The order of the low levels of Li₂H₂⁶⁺ (line with spacings R, 2R/3 and R, R = 1.25 bohr)

Two electrons move in the continuum around fixed nuclei: Li(1), H(1), Li(2) and H(2) lie on a line in that order, with spacings R, 2R/3 and R, where R = 1.25. In atomic units Ĥ = h₁ + h₂ + 1/r₁₂, with h = −∇²/2 − 3/r_Li(1) − 1/r_H(1) − 3/r_Li(2) − 1/r_H(2). Energies omit the nuclear repulsion, 3/0.8333 + 2·3/1.25 + 1/2.0833 + 9/2.0833 + 3/3.3333 ≈ 14.100. The point group is C∞v, of whose rotations about the z axis only multiples of 45° are used to sort the states. Levels are numbered 1¹Σ⁺, 2¹Σ⁺, … in each sector. How much of their order can be proved?

Bounds are rounded outwards (lower ones down, upper ones up). Gaps come from the printed numbers.

The states of h below −2.21 are counted by the eigenvalues above 1 of its Birman–Schwinger kernel. Expanding that in 1540 Sturmians, with a bound on the rest, shows that eigenvalue number 16 is at most 0.973, so there are only 15: 7×σ + 3×π + δ. Gaussian orbitals |i⟩ approximate those, and 3×π + 5×σ + δ more allow for correlation. Bounds on their residuals prove h ≥ Σ eᵢ|i⟩⟨i| − 2.21(1 − P), where P projects on all 28. These are the main ones used below, with their radius about the centre of charge, their mean inverse distance from each kind of centre (which shows where they sit) and their e:

orbital | √⟨r²⟩ | ⟨1/r_Li(1)⟩ | ⟨1/r_H(1)⟩ | ⟨1/r_Li(2)⟩ | ⟨1/r_H(2)⟩ | e
1σ | 0.870 | 0.54 | 1.32 | 2.91 | 0.75 | −8.001
2σ | 1.39 | 2.88 | 0.87 | 0.58 | 0.32 | −7.094
3σ | 1.13 | 0.95 | 1.55 | 1.13 | 0.64 | −4.731
1π | 1.38 | 0.60 | 0.90 | 0.88 | 0.51 | −3.930
4σ | 1.9 | 0.45 | 0.64 | 1.04 | 1.16 | −3.689

Without repulsion a configuration has its bare energy, the sum of its e. A state with an electron outside P is only known to lie above −8.001 − 2.21 = −10.211, a ceiling on every bound from these orbitals. Bazley's projection restores part of the repulsion: by Cauchy–Schwarz, 1/r₁₂ is at least the operator that is (Q r₁₂ Q)⁻¹ on a set Q of configurations and 0 elsewhere, so that replacement lowers every level. Here Q holds all 784 products, and the true Ĥ in the same space gives upper bounds (22 s). Each gap is relative to the level's distance below the one-electron ion at −7.998.

level | leading configuration (uncertified) | its bare energy | lower | upper | gap
1¹Σ⁺ | 1σ 2σ 67% | −8.001 − 7.094 = −15.095 | −14.692 | −14.656 | 0.54%
1³Σ⁺ | 1σ 2σ over 99% | −8.001 − 7.094 = −15.095 | −14.574 | −14.564 | 0.15%
2¹Σ⁺ | (1σ)² 65% | −8.001 − 8.001 = −16.002 | −14.275 | −14.136 | 2.3%
3¹Σ⁺ | (2σ)² 93% | −7.094 − 7.094 = −14.188 | −12.702 | −12.549 | 3.4%
2³Σ⁺ | 1σ 3σ 98% | −8.001 − 4.731 = −12.732 | −11.917 | −11.890 | 0.69%
4¹Σ⁺ | 1σ 3σ 95% | −8.001 − 4.731 = −12.732 | −11.716 | −11.621 | 2.6%
1³Π | 1σ 1π 95% | −8.001 − 3.930 = −11.931 | −11.213 | −11.196 | 0.53%
3³Σ⁺ | 2σ 3σ 94% | −7.094 − 4.731 = −11.825 | −11.159 | −11.141 | 0.57%
1¹Π | 1σ 1π 89% | −8.001 − 3.930 = −11.931 | −11.147 | −11.120 | 0.86%
5¹Σ⁺ | 2σ 3σ 74% | −7.094 − 4.731 = −11.825 | −11.017 | −10.943 | 2.5%
4³Σ⁺ | 1σ 4σ 96% | −8.001 − 3.689 = −11.690 | −10.997 | −10.969 | 0.94%

The same calculation puts every other level at −10.872 or above, so exactly 5·1 + 1·2 + 4·3 + 1·6 = 25 states lie lower, counting each level's spin and spatial degeneracy. The proved order is 1¹Σ⁺ < 1³Σ⁺ < 2¹Σ⁺ < 3¹Σ⁺ < 2³Σ⁺ < 4¹Σ⁺ < 1³Π < {3³Σ⁺, 1¹Π} < {5¹Σ⁺, 4³Σ⁺}, with overlapping enclosures in braces. Repulsion puts 1³Σ⁺ below 2¹Σ⁺, although 1σ 2σ starts 0.907 above (1σ)².

Separate Temple–Lehmann bounds with correlated Gaussians narrow 1¹Σ⁺ to [−14.65836, −14.658032], 1³Σ⁺ to [−14.5648332, −14.5647872], 2¹Σ⁺ to [−14.14855, −14.14806] and 1³Π to [−11.20146, −11.19915].

Where one configuration makes up at least half of both a triplet and a singlet of the same symmetry, the best of these enclosures test Hund's rule. The means are those of the pure configuration in each spin:

configuration | levels | ⟨r₁₂⟩ | ⟨1/r₁₂⟩ | singlet − triplet | lower level
1σ 2σ | 1³Σ⁺, 1¹Σ⁺ | 2.02, 1.91 | 0.531, 0.647 | [−0.0935728, −0.0931988] | singlet
1σ 3σ | 2³Σ⁺, 4¹Σ⁺ | 1.37, 1.20 | 0.865, 1.18 | [0.174, 0.296] | triplet
1σ 1π | 1³Π, 1¹Π | 1.51, 1.40 | 0.785, 0.931 | [0.05215, 0.08146] | triplet
2σ 3σ | 3³Σ⁺, 5¹Σ⁺ | 1.71, 1.52 | 0.716, 0.968 | [0.124, 0.216] | triplet